Temple's inequality by Wick ordering in two dimensions

(a) A particle in two dimensions has H = −∇² + V with V = x⁴ + y⁴/5 − xy²/10 (ħ²/2m = 1). E₀ is its lowest energy. Enclose E₀ from the mean and variance of H in a Gaussian.
(b) As in (a), with V = x⁴ + y⁴/5 − xy²/10 + x².
(c) As in (a), with V = x⁴ + y⁴/5 − xy²/10 + 4x².

Bounds are rounded outwards (lower ones down, upper ones up), and energy variances are rounded up. Gaps and percentages come from the rounded numbers as printed.

(a) The ground state is unchanged by every reversal of coordinates that keeps V; let E₁ be the next such level. With V₀ = 9x²/4 + 9y²/16,
  V − V₀ = (x² − 49/40)² + (1/5)(y² − x/4 − 45/32)² + (3/16)(x − 3/8)² − 769/400
V₀'s first such excited state is the one that grows as x times its Gaussian, at 3/2 + 3/4 + 3 = 21/4, so E₁ ≥ 21/4 − 769/400 > 33/10 = ρ. If E₁ ≥ ρ, then (H − E₀)(H − ρ) ≥ 0, so a state of mean energy η < ρ and variance σ² gives Temple's bounds η − σ²/(ρ − η) ≤ E₀ ≤ η.

If a Gaussian φ² gives x the variance α, the Wick powers :x²: = x² − α, :x³: = x³ − 3αx and :x⁴: = x⁴ − 6αx² + 3α² are orthogonal, with ⟨(:xⁿ:)²⟩ = n!αⁿ. Mixed powers are their products. In them, the constant term of Hφ/φ is η and the rest gives σ².

Take φ = e^(−x² − y²/2), with variances (1/4, 1/2). Then
  Hφ/φ = x⁴ + y⁴/5 − xy²/10 − 4x² − y² + 3
    = :x⁴: + (1/5):y⁴: − (1/10):xy²: − (5/2):x²: − (2/5):y²: − (1/20):x: + 147/80
  σ² = (3/32) + (1/5)²(3/2) + (1/10)²(1/8) + (5/2)²(1/8) + (2/5)²(1/2) + (1/20)²(1/4) ≤ 1.02
with 77% of that from :x²:. So η = 147/80 and E₀ ≥ 147/80 − 1.02/(33/10 − 147/80) = 3557/3120 > 1.140.

Take φ = e^(−3x²/4 − y²/2), with variances (1/3, 1/2). Then
  Hφ/φ = x⁴ + y⁴/5 − xy²/10 − 9x²/4 − y² + 5/2
    = :x⁴: + (1/5):y⁴: − (1/10):xy²: − (1/4):x²: − (2/5):y²: − (1/20):x: + 26/15
  σ² = (8/27) + (1/5)²(3/2) + (1/10)²(1/6) + (1/4)²(2/9) + (2/5)²(1/2) + (1/20)²(1/3) ≤ 0.453
with 65% of that from :x⁴:. So η = 26/15 and E₀ ≥ 26/15 − 0.453/(33/10 − 26/15) = 20363/14100 > 1.444.

So 1.444 ≤ E₀ ≤ 1.734, a gap of 17% of the zero-point energy (1.68). Numerically (uncertified) E₀ ≈ 1.6796. On the same scale the lower bounds 1.140 and 1.444 miss it by 32% and 14%, and the upper bounds 1.838 and 1.734 by 9.4% and 3.2%.

(b) With V₀ = 16x²/9 + 4y²/9,
  V − V₀ = (x² − 5/9)² + (1/5)(y² − x/4 − 10/9)² + (77/240)(x − 40/231)² − 1175/2079
V₀'s first such excited state is the one that grows as x times its Gaussian, at 4/3 + 2/3 + 8/3 = 14/3, so E₁ ≥ 14/3 − 1175/2079 > 41/10 = ρ.

Take φ = e^(−x² − y²/2), with variances (1/4, 1/2). Then
  Hφ/φ = x⁴ + y⁴/5 − xy²/10 − 3x² − y² + 3
    = :x⁴: + (1/5):y⁴: − (1/10):xy²: − (3/2):x²: − (2/5):y²: − (1/20):x: + 167/80
  σ² = (3/32) + (1/5)²(3/2) + (1/10)²(1/8) + (3/2)²(1/8) + (2/5)²(1/2) + (1/20)²(1/4) ≤ 0.517
with 54% of that from :x²:. So η = 167/80 and E₀ ≥ 167/80 − 0.517/(41/10 − 167/80) > 1.830.

Take φ = e^(−5x²/6 − y²/2), with variances (3/10, 1/2). Then
  Hφ/φ = x⁴ + y⁴/5 − xy²/10 − 16x²/9 − y² + 8/3
    = :x⁴: + (1/5):y⁴: − (1/10):xy²: + (1/45):x²: − (2/5):y²: − (1/20):x: + 154/75
  σ² = (243/1250) + (1/5)²(3/2) + (1/10)²(3/20) + (1/45)²(9/50) + (2/5)²(1/2) + (1/20)²(3/10) ≤ 0.337
with 58% of that from :x⁴:. So η = 154/75 and E₀ ≥ 154/75 − 0.337/(41/10 − 154/75) > 1.888.

So 1.888 ≤ E₀ ≤ 2.054, a gap of 8.3% of the zero-point energy. Numerically (uncertified) E₀ ≈ 2.0118. On the same scale the lower bounds 1.830 and 1.888 miss it by 9.0% and 6.2%, and the upper bounds 2.088 and 2.054 by 3.8% and 2.1%.

(c) With V₀ = 4x² + y²,
  V − V₀ = (x² − 1/2)² + (1/5)(y² − x/4 − 5/2)² + (79/80)(x − 10/79)² − 479/316
V₀'s first such excited state is the one that grows as x times its Gaussian, at 2 + 1 + 4 = 7, so E₁ ≥ 7 − 479/316 > 27/5 = ρ.

Take φ = e^(−x² − y²/2), with variances (1/4, 1/2). Then
  Hφ/φ = x⁴ + y⁴/5 − xy²/10 − y² + 3
    = :x⁴: + (1/5):y⁴: − (1/10):xy²: + (3/2):x²: − (2/5):y²: − (1/20):x: + 227/80
  σ² = (3/32) + (1/5)²(3/2) + (1/10)²(1/8) + (3/2)²(1/8) + (2/5)²(1/2) + (1/20)²(1/4) ≤ 0.517
with 54% of that from :x²:. So η = 227/80 and E₀ ≥ 227/80 − 0.517/(27/5 − 227/80) > 2.635.

Take φ = e^(−6x²/5 − 9y²/20), with variances (5/24, 5/9). Then
  Hφ/φ = x⁴ + y⁴/5 − xy²/10 − 44x²/25 − 81y²/100 + 33/10
    = :x⁴: + (1/5):y⁴: − (1/10):xy²: − (51/100):x²: − (43/300):y²: − (1/18):x: + 24181/8640
  σ² = (625/13824) + (1/5)²(5000/2187) + (1/10)²(125/972) + (51/100)²(25/288) + (43/300)²(50/81) + (1/18)²(5/24) ≤ 0.174
with 53% of that from :y⁴:. So η = 24181/8640 and E₀ ≥ 24181/8640 − 0.174/(27/5 − 24181/8640) > 2.731.

So 2.731 ≤ E₀ ≤ 2.799, a gap of 2.4% of the zero-point energy. Numerically (uncertified) E₀ ≈ 2.7786. On the same scale the lower bounds 2.635 and 2.731 miss it by 5.2% and 1.7%, and the upper bounds 2.838 and 2.799 by 2.1% and 0.73%.